The equation of state of the ionic Hubbard model on the two-leg ladder

Spin-½ electrons move on an infinite one-dimensional lattice with sites A, B, C and D in each cell. Each cell's bonds, with the far end's cell offset in brackets, are of two types:
  α (legs): A–C, B–D, C–A(1), D–B(1)
  β (rungs): A–B, C–D
Each site has three bonds.

  H = −Σ_bonds t T_ij + Σ_sites [U d_i + ε n_i],

with T_ij = Σ_σ (c†_iσ c_jσ + h.c.), n_i = n_i↑ + n_i↓ and d_i = n_i↑ n_i↓. Here t = 1 and U = 3; ε = −1 on A and D; ε = 1 on B and C. Let e(n) be the ground-state energy per site at n electrons per site. What do bounds on it prove about the chemical potential, the charge gap at n = 5/4 and phase separation?

Bounds are rounded outwards (lower ones down, upper ones up), and the lines' intercepts down. Percentages come from the printed numbers.

Lower bounds come from Anderson's argument. In a symmetry-averaged state equivalent terms have equal means, so one cell of H − μ Σ n_i has the same mean as any cluster operator h with the same total coefficient for each type of term. That mean is at least the lowest level of h over all particle numbers. The equivalent sites are A ~ D and B ~ C. The coefficients are optimized on the sites A0 B0 C0 D0, and then on A0 B0 C0 D0 A1 B1 C1 D1, there with T_ij and S_i·S_j allowed on further pairs (S_i the spin at i), in 8 s a point. Sites are named by position, so B1 is site B of cell 1. Upper bounds are from matrix-product states of bond dimension up to 56. The gap between the two is given relative to the energy that the upper bound gains over uncorrelated sites, filled at random so as to minimize just the on-site terms.

At n = 5/4, with sites numbered from 1 as listed, the coefficients on four sites, at μ = 2.795, round to
  h = −4(T_13 + T_24)/2 − 2(T_12 + T_34)/2 + 6(d_1 + d_4)/2 + 6(d_2 + d_3)/2 − 7.59(n_1 + n_4)/2 − 3.59(n_2 + n_3)/2.
With 0, 1, 2, … electrons the lowest levels are about 0.00, −5.96, −11.35, −14.66, −17.248, −17.250, −16.53, −13.73, −10.36. The proved minimum gives e ≥ [−17.2500 + 2.795 × 5]/4 ≥ −0.819.

The table's other lower bounds, including all those on 8 sites, come from separate certificates that are not shown. Unless stated otherwise, what follows uses the better lower bound in each row. Each certificate holds at every density, as a line of slope μ below e(n).
n | lower bound, 4 sites | lower bound, 8 sites | upper bound | uncorrelated sites | gap | the better bound's line
1/4 | −0.791 | −0.758 | −0.711 | −0.250 | 10% | −0.088 − 2.68n
1/2 | −1.441 | −1.165 | −1.107 | −0.500 | 9.6% | −0.682 − 0.967n
3/4 | −1.569 | −1.243 | −1.167 | −0.250 | 8.3% | −1.444 + 0.268n
1 | −1.518 | −1.043 | −0.971 | 0 | 7.4% | −2.539 + 1.496n
5/4 | −0.819 | −0.493 | −0.413 | 0.500 | 8.8% | −3.847 + 2.683n
3/2 | 0.059 | 0.335 | 0.393 | 1.000 | 9.6% | −5.692 + 4.018n
7/4 | 1.459 | 1.492 | 1.539 | 2.000 | 10% | −8.77 + 5.864n
Exactly, e(0) = 0 and e(2) = 3.

Since e is convex, its slopes on either side of n lie between those of any chords to a lower and a higher density. The best chords give:
  n = 1/4: μ ≥ (−0.758 − 0)/0.25 ≥ −3.04 and μ ≤ (−1.107 + 0.758)/0.25 ≤ −1.39
  n = 1/2: μ ≥ (−1.165 + 0.711)/0.25 ≥ −1.82 and μ ≤ (−1.167 + 1.165)/0.25 ≤ 0.00
  n = 3/4: μ ≥ (−1.243 + 1.107)/0.25 ≥ −0.55 and μ ≤ (−0.971 + 1.243)/0.25 ≤ 1.09
  n = 1: μ ≥ (−1.043 + 1.167)/0.25 ≥ 0.49 and μ ≤ (−0.413 + 1.043)/0.25 ≤ 2.52
  n = 5/4: μ ≥ (−0.493 + 0.971)/0.25 ≥ 1.91 and μ ≤ (0.393 + 0.493)/0.25 ≤ 3.55
  n = 3/2: μ ≥ (0.335 + 0.413)/0.25 ≥ 2.99 and μ ≤ (1.539 − 0.335)/0.25 ≤ 4.82
  n = 7/4: μ ≥ (1.492 − 0.393)/0.25 ≥ 4.39 and μ ≤ (3 − 1.492)/0.25 ≤ 6.04
The charge gap at n = 5/4, the jump of the slope, is at most 3.55 − 1.91 = 1.64. Chords cannot show that it is positive.

If two densities coexist, e is linear between them. That rules out these pairs, and any that enclose them:
  0 and 1/2: mixed with weights 1/2 and 1/2, they have energy at least −0.583, but e(1/4) ≤ −0.711;
  1/4 and 3/4: mixed with weights 1/2 and 1/2, they have energy at least −1.001, but e(1/2) ≤ −1.107;
  1/2 and 1: mixed with weights 1/2 and 1/2, they have energy at least −1.104, but e(3/4) ≤ −1.167;
  3/4 and 5/4: mixed with weights 1/2 and 1/2, they have energy at least −0.868, but e(1) ≤ −0.971;
  1 and 3/2: mixed with weights 1/2 and 1/2, they have energy at least −0.354, but e(5/4) ≤ −0.413;
  5/4 and 7/4: mixed with weights 1/2 and 1/2, they have energy at least 0.499, but e(3/2) ≤ 0.393;
  3/2 and 2: mixed with weights 1/2 and 1/2, they have energy at least 1.667, but e(7/4) ≤ 1.539.

At a given μ the density minimizes e − μn. A line a + sn and a trial value Φ of e − μn then require a + (s − μ)n ≤ Φ.
  At μ = −1 the state with n = 1/2 reaches −0.607, so n ≥ (−0.607 + 0.088)/(−2.68 + 1) ≥ 0.30 and n ≤ (−0.607 + 1.444)/(0.268 + 1) ≤ 0.67.
  At μ = 0.5 the state with n = 3/4 reaches −1.542, so n ≥ (−1.542 + 0.682)/(−0.967 − 0.5) ≥ 0.58 and n ≤ (−1.542 + 2.539)/(1.496 − 0.5) ≤ 1.01.
  At μ = 2.5 the state with n = 5/4 reaches −3.538, so n ≥ (−3.538 + 2.539)/(1.496 − 2.5) ≥ 0.99 and n ≤ (−3.538 + 5.692)/(4.018 − 2.5) ≤ 1.42.
  At μ = 4 the state with n = 3/2 reaches −5.607, so n ≥ (−5.607 + 3.847)/(2.683 − 4) ≥ 1.33 and n ≤ (−5.607 + 8.770)/(5.864 − 4) ≤ 1.70.